HeH²⁺ in a hard spheroid

Let r₁ and r₂ be the distances from z = −1.5 and z = 1.5 on the axis. An electron is kept to r₁ + r₂ < 15, with ψ = 0 on the boundary and H = −½∇² − 1/r₁ − 2/r₂, in atomic units. Enclose E, the lowest level with L_z = 2, in the 3D continuum.

Bounds are rounded outwards (lower ones down, upper ones up), as are the least and greatest ratios before they are added. Gaps come from the printed numbers.

Removing the wall and merging the charges gives E ≥ −1/2.

With ξ, η = (r₁ ± r₂)/3 and ψ = (x + iy)² f(ξ)g(η), 2r₁r₂(H − ε)ψ/ψ = α(ξ) + β(η), where
  αf = (1 − ξ²)f″ − 6ξf′ − (4.5εξ² + 9ξ)f,
  βg = (η² − 1)g″ + 6ηg′ + (4.5εη² − 3η)g.
For positive f and g that vanish at the wall, min α + min β ≥ 0 proves E ≥ ε, and max α + max β ≤ 0 proves E ≤ ε, since (H − ε)ψ/ψ then has one sign (Barta). Put ξ = 1 + 4t in f and η = 1 − 2t in g, with derivatives in t from now on. When a quotient's numerator and denominator are expanded in t^j(1 − t)^(n − j), it is a weighted mean of the ratios of their coefficients.

At ε = −0.5:
  αf = −(½t + t²)f″ − (1.5 + 6t)f′ − (6.75 + 18t − 36t²)f, and a finite α needs f″(1) = −5f′(1),
  f = (1 − t)(100 − 409t + 765t² − 818t³ + 520t⁴ − 184t⁵ + 28t⁶) = 100 − 509t + 1174t² − 1583t³ + 1338t⁴ − 704t⁵ + 212t⁶ − 28t⁷,
  α = (88.5 + 82.25t + 356.25t² − 6478.5t³ + 19400t⁴ − 26808t⁵ + 19491t⁶ − 7128t⁷ + 1008t⁸)/(100 − 409t + 765t² − 818t³ + 520t⁴ − 184t⁵ + 28t⁶),
  with ratios 88.5/100 ≈ 0.885, 790.25/391 ≈ 2.021, 3410/702 ≈ 4.858, 2342.25/783 ≈ 2.991, 1425/590 ≈ 2.415, 966.75/301 ≈ 3.212, 231/102 ≈ 2.265, 58.75/21 ≈ 2.798, 11.5/2 ≈ 5.750.
  βg = −(t − t²)g″ − (3 − 6t)g′ − (5.25 − 15t + 9t²)g,
  g = 8 − 12t + 12t² − 7t³ + 2t⁴,
  β = (−6 + 15t − 42t² + 108.75t³ − 151.5t⁴ + 93t⁵ − 18t⁶)/(8 − 12t + 12t² − 7t³ + 2t⁴),
  with ratios −6/8 ≈ −0.750, −21/36 ≈ −0.583, −57/72 ≈ −0.792, −29.25/81 ≈ −0.361, −17.25/53 ≈ −0.325, −12.75/19 ≈ −0.671, −0.75/3 ≈ −0.250.
Since 0.88 − 0.80 > 0, E ≥ −0.5.

At ε = −0.3:
  αf = −(½t + t²)f″ − (1.5 + 6t)f′ − (7.65 + 25.2t − 21.6t²)f,
  f = (1 − t)(27 − 61t + 56t² − 24t³ + 4t⁴) = 27 − 88t + 117t² − 80t³ + 28t⁴ − 4t⁵,
  α = (−74.55 − 21.75t + 846t² − 1807.2t³ + 1583.8t⁴ − 619.2t⁵ + 86.4t⁶)/(27 − 61t + 56t² − 24t³ + 4t⁴),
  with ratios −74.55/27 ≈ −2.761, −469.05/101 ≈ −4.644, −381/156 ≈ −2.442, −131.7/130 ≈ −1.013, −97.55/63 ≈ −1.548, −45.25/17 ≈ −2.662, −6.5/2 ≈ −3.250.
  βg = −(t − t²)g″ − (3 − 6t)g′ − (4.35 − 11.4t + 5.4t²)g,
  g = 2 − t,
  β = (−5.7 + 21.15t − 22.2t² + 5.4t³)/(2 − t),
  with ratios −5.7/2 ≈ −2.850, 4.05/5 ≈ 0.810, 3/4 ≈ 0.750, −1.35/1 ≈ −1.350.
Since −1.01 + 0.81 < 0, E ≤ −0.3.

Polynomials fitted to flatten α and β do better, and are checked exactly. Numerical solutions guide the fits and each ε. The ranges are taken at ε ≈ E, and gaps are relative to the free level's binding 2/9 for charge 2. Degrees 2, 3 and 4 gave no enclosure.
degree | range of α | range of β | lower | upper | relative gap | seconds
6 | 0.67 | 3.3e-4 | −0.461 | −0.408 | 0.24 | 0.2
8 | 0.021 | 2.3e-6 | −0.41994 | −0.41896 | 0.0044 | 0.2
11 | 0.0020 | 5.8e-10 | −0.419575 | −0.419492 | 3.7e-4 | 0.2
15 | 1.5e-5 | 4.0e-15 | −0.41953490 | −0.41953428 | 2.8e-6 | 0.3
20 | 3.1e-8 | 1.0e-15 | −0.4195345969 | −0.4195345955 | 6.3e-9 | 0.3
α and β approach the separation constants 0.5126 and −0.5126 (uncertified).

Scaling the wall and both foci together:
focus's z | lower | upper
1.05 | −0.36403 | −0.36402
1.35 | −0.41493 | −0.41492
1.5 | −0.41954 | −0.41953
2.1 | −0.40295 | −0.40293